Choosing moments to bound the energy of an acyclic C₁₁H₁₃ radical in the Pariser–Parr–Pople model

The molecule is C₁₁H₁₃, with the SMILES [CH2]C=CC(C=C)=CC(=C)C=C. Its 11 carbons, numbered in that order, have one π orbital each, and the 10 bonds are 1–2–3–4–5–6, 7–8–9, 10–11, 4–7 and 8–10. The Hamiltonian is H = −t Σ hᵢⱼ + U Σ nᵢ↑nᵢ↓ + Σ Vᵢⱼ(nᵢ − 1)(nⱼ − 1), where hᵢⱼ = Σσ (c†ᵢσ cⱼσ + h.c.) hops along a bond. Here t = 2.4 eV and U = 11.26 eV. The geometry is idealized as flat, with bonds of 1.4 Å and 120° angles; 1–2–3–4, 2–3–4–5, 7–4–5–6, 3–4–7–8, 4–7–8–10 and 7–8–10–11 are trans. The last sum has each pair of atoms once. At r Å apart, Vᵢⱼ is Ohno's form U/√(1 + (Ur/14.4)²) rounded to 0.01 eV, which at the shortest distances gives 7.59 eV at 1.40 Å, 5.25 eV at 2.425 Å and 4.68 eV at 2.80 Å.

E₀ is the lowest energy of this finite lattice model with 11 π electrons. Which of 11 families of constraints raise a lower bound on it most?

Bounds are rounded outwards (lower ones down, upper ones up), and in the table of candidates, shares between 1.5% and 2% are rounded down. Unless stated otherwise, gaps and percentages come from the printed numbers.

The Hückel levels are ±5.094, ±4.104, ±3.057, ±1.963, ±1.269 and 0 eV, so 11 free electrons leave an open shell, with one in the orbital at 0 eV, at a total of −30.97 eV. With the interaction, the best determinant found gives E₀ ≤ −20.315 eV, and a Lanczos vector of spin 1/2 over 213,444 determinants gives E₀ ≤ −21.809 eV. Their difference, 1.494 eV, serves as the correlation energy.

A ground state chosen with total Sᶻ = ½ makes the matrix ⟨A†B⟩ positive semidefinite for A, B in any list of operators, and has ⟨A†(Σnᵢ − 11)⟩ = ⟨A†(Sᶻ − ½)⟩ = 0, so the least ⟨H⟩ under these conditions is a lower bound. The first list has 1, cᵢσ, nᵢ, nᵢ↑nᵢ↓, cᵢ↑cᵢ↓, the spins Sᵢ and their adjoints. Averaging over particle–hole conjugation leaves 462 unknown moments, and the bound is −30.975 eV, which up to rounding is no better than dropping the interaction. No state has the optimal moments found. They make atom 10 empty, single and double with probabilities p₀ = 0.000, p₁ = 1.000 and p₂ = 0.000, for which Cauchy–Schwarz limits √(⟨h₈,₁₀⟩² + ⟨h₁₀,₁₁⟩²) to √(8p₁)(√p₀ + √p₂) = 0.00, yet they have √(0.795² + 1.830²) = 2.00.

At atom 4 the equations of motion are
  [c₄↑, H] = −2.4c₃↑ − 2.4c₅↑ − 2.4c₇↑ + 11.26n₄↓c₄↑ + φc₄↑,
  [n₄↓c₄↑, H] = 11.26n₄↓c₄↑ + φn₄↓c₄↑ − 2.4(n₄↓c₃↑ − S⁻₄c₃↓ + c†₃↓c₄↑c₄↓) − 2.4(n₄↓c₅↑ − S⁻₄c₅↓ + c†₅↓c₄↑c₄↓) − 2.4(n₄↓c₇↑ − S⁻₄c₇↓ + c†₇↓c₄↑c₄↓),
where φ = 7.59(n₃ − 1) + 7.59(n₅ − 1) + 7.59(n₇ − 1) + 5.25(n₂ − 1) + … is the potential of the other atoms.
They suggest some of these 11 candidates, each taken together with adjoints, spin-rotated images and i ↔ j:
- Hubbard operators: nᵢ↓cᵢ↑ on the 11 atoms
- singlet pairs: cᵢ↑cⱼ↓ − cᵢ↓cⱼ↑ on the 10 bonds
- triplet pairs: cᵢ↑cⱼ↑ on the 10 bonds
- spin-dressed electrons: Sᶻᵢcⱼ↑ + S⁻ᵢcⱼ↓ on the 10 bonds
- charge-dressed electrons: nᵢcⱼ↑ on the 10 bonds
- spin twists: Sᵢ×Sⱼ on the 10 bonds
- assisted hops: Σσ (nᵢ,−σ − ½)c†ᵢσ cⱼσ on the 10 bonds
- distant spin dressings: Sᶻᵢcₖ↑ + S⁻ᵢcₖ↓ on the 11 pairs i, k two bonds apart
- distant pairs: cᵢσ cₖσ′ on the 11 pairs i, k two bonds apart
- two-site density matrices: ρ ⪰ 0 on the 10 bonds
- three-site density matrices: ρ ⪰ 0 on the 11 connected triples

Each round tries every candidate left. The table gives the share of the remaining gap that it closes, and the best is kept. A row ends when its family is kept. We stop after four rounds. Figures for sets whose bounds aren't printed use unrounded values.

candidate | round 1 | round 2 | round 3 | round 4
Hubbard operators | 59% | 29% | 18%
singlet pairs | 39% | 18% | 16% | 1.9%
triplet pairs | 0% | 3% | 0.1% | <0.1%
spin-dressed electrons | 0% | 32%
charge-dressed electrons | 49% | 14% | 18% | 27%
spin twists | 0% | 1% | <0.1% | <0.1%
assisted hops | 37% | 7% | 7% | 1%
distant spin dressings | 0% | 14% | 10% | 5%
distant pairs | 2% | <0.1% | 0% | 0%
two-site density matrices | 33% | 0% | 0% | 0%
three-site density matrices | 68%

round | added | moments | largest block | seconds for the kept set | E₀ ≥ | gap/correlation energy
1 | three-site density matrices | 1471 | 22 | 4.9 | −24.748 | 197%
2 | spin-dressed electrons | 1743 | 31 | 7.6 | −23.811 | 134%
3 | Hubbard operators | 1981 | 42 | 10 | −23.456 | 110%
4 | charge-dressed electrons | 2661 | 62 | 21 | −23.009 | 80%

The spin-dressed electrons work together with the three-site density matrices: they raise the bound by under 0.001 eV in round 1, but by 0.937 eV in round 2. Once the three-site density matrices are in, the gain from Hubbard operators falls from 5.427 eV to 0.855 eV. Leaving one family out of the final set multiplies its gap by 1.18 (three-site density matrices), 1.32 (spin-dressed electrons), 1.38 (Hubbard operators) and 1.37 (charge-dressed electrons).

Here are some uncertified moments of the optima found, beside the trial state's.

moment | round 1 | round 2 | round 4 | trial state
⟨n₁↑n₁↓⟩ | 0.124 | 0.138 | 0.139 | 0.139
⟨n₂↑n₂↓⟩ | 0.183 | 0.195 | 0.191 | 0.187
⟨n₃↑n₃↓⟩ | 0.139 | 0.163 | 0.166 | 0.162
⟨n₄↑n₄↓⟩ | 0.132 | 0.171 | 0.203 | 0.199
⟨n₅↑n₅↓⟩ | 0.194 | 0.200 | 0.191 | 0.181
⟨n₆↑n₆↓⟩ | 0.153 | 0.160 | 0.162 | 0.158
⟨n₇↑n₇↓⟩ | 0.133 | 0.175 | 0.168 | 0.161
⟨h₁₂⟩ | 1.399 | 1.466 | 1.508 | 1.540
⟨h₂₃⟩ | 1.216 | 1.149 | 1.073 | 1.008
⟨h₃₄⟩ | 1.145 | 1.105 | 1.136 | 1.122
⟨h₄₅⟩ | 0.976 | 0.931 | 0.819 | 0.715
⟨h₄₇⟩ | 1.219 | 1.165 | 1.165 | 1.178
⟨h₅₆⟩ | 1.629 | 1.656 | 1.698 | 1.728
⟨h₇₈⟩ | 1.128 | 1.098 | 1.051 | 0.921
⟨S₁·S₂⟩ | −0.324 | −0.321 | −0.345 | −0.369
⟨S₂·S₃⟩ | −0.244 | −0.198 | −0.187 | −0.173
⟨S₃·S₄⟩ | −0.308 | −0.169 | −0.199 | −0.208
⟨S₄·S₅⟩ | −0.145 | −0.110 | −0.095 | −0.080
⟨S₄·S₇⟩ | −0.331 | −0.176 | −0.201 | −0.225
⟨S₅·S₆⟩ | −0.383 | −0.386 | −0.405 | −0.439

With the multipliers checked in interval arithmetic, the families kept give −23.009 ≤ E₀ ≤ −21.809 eV. For the plain Hubbard model on the same graph, in units of t, here is the bracket with the first list and Hubbard operators, and the share of it that one more family closes.

model | Hubbard, U = 1t | Hubbard, U = 2t | Hubbard, U = 4t
E₀ ≤ | −10.462 | −8.499 | −5.819
E₀ ≥ | −10.623 | −8.939 | −6.634
singlet pairs | 0% | 0% | 0%
triplet pairs | 0% | 0% | 0%
spin-dressed electrons | 58% | 59% | 58%
charge-dressed electrons | 29% | 22% | 19%
spin twists | 0% | 0% | 0%
assisted hops | 0% | 0% | 0%
distant spin dressings | 43% | 38% | 30%
distant pairs | 0% | 0% | 0%
two-site density matrices | 0.1% | 0.3% | 0.5%
three-site density matrices | 25% | 30% | 38%